Free energy of the spin-1 Ising antiferromagnet in a field on the square lattice

The infinite square lattice has a site at each integer (x,y). Bonds join sites that differ by (1,0) or (0,1). Each site has a spin σ = +1, 0 or −1. The Boltzmann weight has a factor (2/5)^(σᵢσⱼ) for each bond and (5/2)^σᵢ for each site. Bound κ = lim Z^(1/N), where Z sums these weights on a rectangle of N sites with free boundaries. The free energy per site is −kT ln κ.

Bounds are rounded outwards (lower ones down, upper ones up). Gaps and percentages come from the printed numbers.

Let λₙ and μₙ be the growth factors of Z per row on an open strip and on a cylinder, with rows of n sites. Building Z column by column instead uses a matrix S that is symmetric, because the weights are mirror symmetric. Rayleigh's principle for S, with half of a strip as trial vector, gives κ^(n−m) ≥ λₙ/λₘ for odd m < n, and tr Sⁿ gives κⁿ ≤ μₙ for even n (Calkin–Wilf).

Each growth factor is the top eigenvalue of a transfer matrix T. Rows equivalent under spatial symmetry form one class. Entry (i, j) sums the weights of all rows of class j that can follow one of class i.

Strip of 1, on +, 0, −: 100T = [100 100 100; 250 100 40; 625 100 16] maps (11, 12, 21) to (4400, 4790, 8411), so 4790/12 ≤ 100λ₁ ≤ 8411/21. Numerically, λ₁ ≈ 3.9996.
Strip of 2, on ++, +0, +−, 00, 0−, −−: 25000T = [10000 50000 125000 25000 50000 10000; 25000 87500 181250 25000 35000 4000; 62500 181250 400625 25000 29000 1600; 62500 125000 125000 25000 20000 1600; 156250 218750 181250 25000 14000 640; 390625 312500 125000 25000 8000 256] maps (6, 8, 16, 7, 11, 13) to (3315000, 4362000, 8749800, 3790800, 5924820, 7110078), so 5924820/11 ≤ 25000λ₂ ≤ 3315000/6. Numerically, λ₂ ≈ 21.852.

Each eigenvalue lies between a Rayleigh quotient and the largest ratio (Tv)ᵢ/vᵢ of a positive vector (Collatz–Wielandt), and what follows uses those enclosures unrounded, or the exact values. The table takes the best m, and gives the least gap so far in ln κ over the estimated entropy, Δ ≈ 0.18 per site.
n | m | κ ≥ | κ ≤ | gap/Δ | time
2 | 1 | 5.4635 | 6.6922 | 113% | <0.01 s
3 | 1 | 5.7849 | – | 81% | <0.01 s
4 | 3 | 6.3512 | 6.5202 | 15% | <0.01 s
5 | 3 | 6.3998 | – | 10% | <0.01 s
6 | 5 | 6.4875 | 6.5128 | 2.2% | 0.01 s
7 | 5 | 6.4950 | – | 1.5% | 0.01 s
8 | 7 | 6.5085 | 6.5123 | 0.32% | 0.1 s
9 | 7 | 6.5096 | – | 0.23% | 0.1 s
10 | 9 | 6.51163 | 6.51217 | 0.046% | 1 s
11 | 9 | 6.51180 | – | 0.032% | 0.8 s
12 | 11 | 6.512086 | 6.512164 | 0.0067% | 11 s

Parity matters here: μ₃^(1/3) = 4.698 is below κ. In ln κ, the row n = 4 lies 14% of Δ below the best lower bound and 0.69% above the best upper one, whereas the naive λ₄^(1/4) = 5.400 lies 104% below the lower.

Altogether 1.873659 ≤ ln κ ≤ 1.873672. Averaging each interaction independently, like Pauling, gives κ ≈ 39/10 × (798/845)² = 3.4782, whose logarithm lies 348% of Δ below the lower bound.